A one-dimensional mixture of four Bose gases with contact repulsion

Spinless particles fill an infinite line, with ħ = 1, total density 1 and pair potentials λc δ(x − x′). We bound the ground-state energy per particle, E, at λ = 0.02, 0.1, 1 and 2.

Species | Density | Mass | c with A | c with B | c with C | c with D
A (boson) | 0.1 | 1 | 2 | 1 | 1 | 0
B (boson) | 0.2 | 1 | 1 | 8 | 8 | 4
C (boson) | 0.6 | 1 | 1 | 8 | 8 | 3
D (boson) | 0.1 | 1 | 0 | 4 | 3 | 4

Bounds on E and e(γ) are rounded outwards (lower ones down, upper ones up). Gaps come from the printed numbers.

A Lieb–Liniger gas of density n, inverse mass μ and coupling g has the energy density μn³e(γ)/2, with γ = g/(μn). Here e rises from γ at weak coupling to π²/3, and is enclosed from its integral equation, at the unrounded γ. The lowest state of any symmetry is bosonic, so this is a lower bound for any set of species that share μ and g. Split H into such pieces, where the μ's of those that hold a species add to at most its 1/mass, and the g's of those that hold a pair to at most its λc. The pieces' energies add to a lower bound.

λ | Piece | n | μ | g | γ | e(γ) ≥ | Energy
0.02 | ABC | 0.9 | 0.14 | 0.02 | 0.159 | 0.13351 | 0.006813
0.02 | BCD | 0.9 | 0.39 | 0.06 | 0.171 | 0.14283 | 0.020304
0.02 | BC | 0.8 | 0.47 | 0.08 | 0.213 | 0.17403 | 0.020939
0.02 | A | 0.1 | 0.86 | 0.02 | 0.233 | 0.18844 | 0.000081
0.02 | D | 0.1 | 0.61 | 0.02 | 0.328 | 0.25510 | 0.000078
So E ≥ 0.04821. Unused coupling: BD 0.02.
0.1 | ABC | 0.9 | 0.13 | 0.1 | 0.855 | 0.5658 | 0.02681
0.1 | BCD | 0.9 | 0.4 | 0.3 | 0.833 | 0.5547 | 0.08088
0.1 | BC | 0.8 | 0.465 | 0.4 | 1.08 | 0.6754 | 0.08040
0.1 | A | 0.1 | 0.87 | 0.1 | 1.15 | 0.7101 | 0.00031
0.1 | D | 0.1 | 0.6 | 0.1 | 1.67 | 0.9283 | 0.00028
So E ≥ 0.1886. Unused coupling: BD 0.1.
1 | ABC | 0.9 | 0.15 | 1 | 7.41 | 2.086 | 0.1141
1 | BCD | 0.9 | 0.45 | 3 | 7.41 | 2.086 | 0.3422
1 | BC | 0.8 | 0.4 | 4 | 12.5 | 2.461 | 0.2520
1 | A | 0.1 | 0.85 | 1 | 11.8 | 2.421 | 0.0010
1 | D | 0.1 | 0.55 | 1 | 18.2 | 2.676 | 0.0007
So E ≥ 0.710. Unused coupling: BD 1.
2 | ABC | 0.9 | 0.17 | 2 | 13.1 | 2.489 | 0.1542
2 | BCD | 0.9 | 0.52 | 6 | 12.8 | 2.477 | 0.4695
2 | BC | 0.8 | 0.31 | 8 | 32.3 | 2.918 | 0.2316
2 | A | 0.1 | 0.83 | 2 | 24.1 | 2.808 | 0.0012
2 | D | 0.1 | 0.48 | 2 | 41.7 | 2.996 | 0.0007
So E ≥ 0.857. Unused coupling: BD 2.

From above, a group of species shares one Lieb–Liniger wavefunction, with μ averaged over its particles and g over its pairs. Groups that overlap are independent, and add the mean field λc n n′ for each two of their species. Separate domains divide the line; n is then the density inside one, and its energy is weighted by its share.

λ | Group | Domain (share) | n | μ | g | γ | e(γ) ≤ | Energy
0.02 | A | 1 (0.77) | 10/77 | 1 | 0.04 | 0.308 | 0.24158 | 0.000204
0.02 | C | 1 (0.77) | 60/77 | 1 | 0.16 | 0.205 | 0.16857 | 0.030706
0.02 | D | 1 (0.77) | 10/77 | 1 | 0.08 | 0.616 | 0.43510 | 0.000367
0.02 | B | 2 (0.23) | 20/23 | 1 | 0.16 | 0.184 | 0.15270 | 0.011546
Mean field adds 0.006234, so E ≤ 0.04906.
0.1 | A | 1 (0.77) | 10/77 | 1 | 0.2 | 1.54 | 0.8786 | 0.00074
0.1 | C | 1 (0.77) | 60/77 | 1 | 0.8 | 1.03 | 0.6522 | 0.11880
0.1 | D | 1 (0.77) | 10/77 | 1 | 0.4 | 3.08 | 1.373 | 0.00116
0.1 | B | 2 (0.23) | 20/23 | 1 | 0.8 | 0.920 | 0.5994 | 0.04532
Mean field adds 0.03117, so E ≤ 0.1972.
1 | A | 1 (0.11) | 10/11 | 1 | 2 | 2.20 | 1.118 | 0.0462
1 | D | 1 (0.11) | 10/11 | 1 | 4 | 4.40 | 1.664 | 0.0688
1 | BC | 2 (0.89) | 80/89 | 1 | 8 | 8.90 | 2.227 | 0.7197
So E ≤ 0.835.
2 | A | 1 (0.12) | 5/6 | 1 | 4 | 4.80 | 1.7351 | 0.0602
2 | D | 1 (0.12) | 5/6 | 1 | 8 | 9.60 | 2.2818 | 0.0792
2 | B | 2 (0.22) | 10/11 | 1 | 16 | 17.6 | 2.6601 | 0.2198
2 | C | 3 (0.66) | 10/11 | 1 | 16 | 17.6 | 2.6601 | 0.6595
So E ≤ 1.019.

Method | λ = 0.02 | λ = 0.1 | λ = 1 | λ = 2
E ≥, pieces of one species (0.03 s per λ) | 0.02555 | 0.0932 | 0.284 | 0.323
E ≥, pieces of up to two species (0.08 s) | 0.04256 | 0.1649 | 0.594 | 0.700
E ≥, pieces of up to three species (0.1 s) | 0.04821 | 0.1886 | 0.710 | 0.857
E ≥, pieces of up to four species (0.1 s) | 0.04821 | 0.1886 | 0.710 | 0.857
E ≤, all independent | 0.05156 | 0.2233 | 1.585 | 2.924
E ≤, one group | 0.05054 | 0.2089 | 0.950 | 1.210
E ≤, all apart | 0.05734 | 0.2308 | 0.969 | 1.215
E ≤, best grouping | 0.04906 | 0.1972 | 0.835 | 1.019
best gap/upper bound | 1.7% | 4.4% | 15% | 16%